Casimir bounds for a Heisenberg magnet on a graph of ten sites and twelve bonds

Site i has spin sᵢ and spin vector Sᵢ (ħ = 1). Enclose the lowest eigenvalue E₀ of
  (a) H = 2S₁·S₂ + S₁·S₃ + S₂·S₄ + S₃·S₅ + 2S₄·S₅ + 2S₄·S₆ + 2S₅·S₇ + 2S₆·S₇ + S₆·S₈ + S₇·S₉ + 2S₈·S₁₀ + S₉·S₁₀, with all spins 1/2
  (b) H = 3S₁·S₂ + 3S₁·S₃ − S₂·S₄ − S₃·S₅ − S₄·S₅ + 3S₄·S₆ + 3S₅·S₇ − S₆·S₇ − S₆·S₈ − S₇·S₉ + 3S₈·S₁₀ + 3S₉·S₁₀, with all spins 1
  (c) H = 2S₁·S₂ + 2S₁·S₃ + 2S₂·S₄ + 2S₃·S₅ + 2S₄·S₅ + S₄·S₆ + S₅·S₇ + 2S₆·S₇ + 2S₆·S₈ + 2S₇·S₉ + 2S₈·S₁₀ + 2S₉·S₁₀, with spin 3/2 on sites 1 and 10; 1/2 on sites 2, 3, 4, 5, 6, 7, 8 and 9

Bounds are rounded outwards (lower ones down, upper ones up). Percentages come from the rounded numbers as printed.

(a) Giving each term its own lowest eigenvalue, E₀ ≥ −27/2. Larger blocks can do better, and the addition of angular momenta solves some of them.

If the spins of two groups of sites add up to p ≥ q, the scalar product of their spin vectors is at least −q(p + 1). Allowing stars (a site with some of its neighbours), write H as the sum of the left sides in
  S₁·S₂ ≥ −(1/2)·(3/2) = −3/4
  S₈·S₁₀ ≥ −3/4
  S₁·(S₂ + S₃) ≥ −(1/2)·2 = −1
  S₄·(S₂ + S₅ + S₆) ≥ −(1/2)·(5/2) = −5/4
  S₅·(S₃ + S₄ + S₇) ≥ −5/4
  S₆·(S₄ + S₇ + S₈) ≥ −5/4
  S₇·(S₅ + S₆ + S₉) ≥ −5/4
  S₁₀·(S₈ + S₉) ≥ −1
The shared terms add up: 1 + 1 = 2 for S₁·S₂, S₈·S₁₀, S₄·S₅, S₄·S₆, S₅·S₇, S₆·S₇. So E₀ ≥ −17/2 = −8.5. Allowing bipartite blocks (two groups with every bond between them) gains nothing.

For an upper bound, take 2a − 2b − c, where a = (1,2)(3,5)(4,6)(7,9)(8,10), b = (1,2)(3,9)(4,5)(6,7)(8,10), c = (1,2)(3,6)(4,9)(5,7)(8,10) are products of singlets (↑↓ − ↓↑)/√2. Between two of them, Sᵢ·Sⱼ is −3/4 or 3/4 times the overlap if their bonds link i to j in an odd or even number of steps, and otherwise 0. So
  ⟨a|H|a⟩ = (3/4)(−2 − 1 − 2 − 1 − 2) = −6
  ⟨a|b⟩ = −1/4, ⟨a|H|b⟩ = (−3/16)(−2 − 1 − 2 − 2 − 2 − 2 − 1 − 2) = 21/8
  ⟨a|c⟩ = −1/4, ⟨a|H|c⟩ = (−3/16)(−2 − 1 − 2 − 2 − 2 − 2 − 1 − 2) = 21/8
  ⟨b|H|b⟩ = (3/4)(−2 − 2 − 2 − 2) = −6
  ⟨b|c⟩ = 1/4, ⟨b|H|c⟩ = (3/16)(−2 − 1 − 2 − 2 − 2 − 2 − 1 − 2) = −21/8
  ⟨c|H|c⟩ = (3/4)(−2 − 2 − 2) = −9/2
and ⟨H⟩ = [4·(−6) − 8·(21/8) − 4·(21/8) + 4·(−6) + 4·(−21/8) − 9/2]/[4 − 8·(−1/4) − 4·(−1/4) + 4 + 4·(1/4) + 1] = −189/26 ≤ −7.2692.

Hence −8.5 ≤ E₀ ≤ −7.2692, a gap of 17% of the trial energy's depth below the spectrum's mean (at 0). Numerically (uncertified) E₀ ≈ −7.5337, so the lower bound has 79% of the slack.

(b) Term by term, E₀ ≥ −42.

Allowing stars, write H as the sum of the left sides in
  −S₂·S₄ ≥ −1
  −S₃·S₅ ≥ −1
  −S₄·S₅ ≥ −1
  −S₆·S₇ ≥ −1
  −S₆·S₈ ≥ −1
  −S₇·S₉ ≥ −1
  3S₄·S₆ ≥ −3·1·2 = −6
  3S₅·S₇ ≥ −6
  3S₁·(S₂ + S₃) ≥ −3·1·3 = −9
  3S₁₀·(S₈ + S₉) ≥ −9
So E₀ ≥ −36. Allowing bipartite blocks gains nothing.

For an upper bound, take the state with
  S₁ and S₂ + S₃ (spin 2) coupled to spin 1 up, with scalar product −3 and ⟨S₁ᶻ⟩ = −1/2, ⟨S₂ᶻ⟩ = ⟨S₃ᶻ⟩ = 3/4
  S₈ + S₉ (spin 2) and S₁₀ coupled to spin 1 up, with scalar product −3 and ⟨S₈ᶻ⟩ = ⟨S₉ᶻ⟩ = 3/4, ⟨S₁₀ᶻ⟩ = −1/2
  the singlets S₄·S₆ = S₅·S₇ = −2
In a group of sites at its largest spin p, Sᵢ acts as sᵢ/p times the group's spin, and an inner bond gives sᵢsⱼ. The moments follow from a rule: if spins p and q are coupled to total spin S with Sᶻ = S, the first has the mean z component [S(S+1) + p(p+1) − q(q+1)]/(2S + 2). A bond between separate factors of the state gives ⟨Sᵢᶻ⟩⟨Sⱼᶻ⟩. This gives ⟨H⟩ = 3·(−3/2) + 3·(−3/2) + 3·(−2) + 3·(−2) + 3·(−3/2) + 3·(−3/2) = −30.

Hence −36 ≤ E₀ ≤ −30, a gap of 20% of the trial energy's depth below the spectrum's mean (at 0).

(c) Term by term, E₀ ≥ −41/2.

Allowing stars, write H as the sum of the left sides in
  S₁·(S₂ + S₃) ≥ −1·(5/2) = −5/2
  S₂·(S₁ + S₄) ≥ −(1/2)·3 = −3/2
  S₃·(S₁ + S₅) ≥ −3/2
  S₄·(S₂ + S₅) ≥ −1
  S₅·(S₃ + S₄ + S₇) ≥ −(1/2)·(5/2) = −5/4
  S₆·(S₄ + S₇ + S₈) ≥ −5/4
  S₇·(S₆ + S₉) ≥ −1
  S₈·(S₆ + S₁₀) ≥ −3/2
  S₉·(S₇ + S₁₀) ≥ −3/2
  S₁₀·(S₈ + S₉) ≥ −5/2
Here 1 + 1 = 2 for S₁·S₂, S₁·S₃, S₂·S₄, S₃·S₅, S₄·S₅, S₆·S₇, S₆·S₈, S₇·S₉, S₈·S₁₀, S₉·S₁₀. So E₀ ≥ −31/2 = −15.5. Allowing bipartite blocks gains nothing.

For an upper bound, take the state with
  S₁ and S₂ + S₃ (spin 1) coupled to spin 1/2 up, with scalar product −5/2 and ⟨S₁ᶻ⟩ = 5/6, ⟨S₂ᶻ⟩ = ⟨S₃ᶻ⟩ = −1/6
  S₈ + S₉ (spin 1) and S₁₀ coupled to spin 1/2 up, with scalar product −5/2 and ⟨S₈ᶻ⟩ = ⟨S₉ᶻ⟩ = −1/6, ⟨S₁₀ᶻ⟩ = 5/6
  the singlets S₄·S₅ = S₆·S₇ = −3/4
This gives ⟨H⟩ = 2·(−5/4) + 2·(−5/4) + 2·(−3/4) + 2·(−3/4) + 2·(−5/4) + 2·(−5/4) = −13.

Hence −15.5 ≤ E₀ ≤ −13, a gap of 19% of the trial energy's depth below the spectrum's mean (at 0). Numerically E₀ ≈ −13.5624, so the lower bound has 78% of the slack.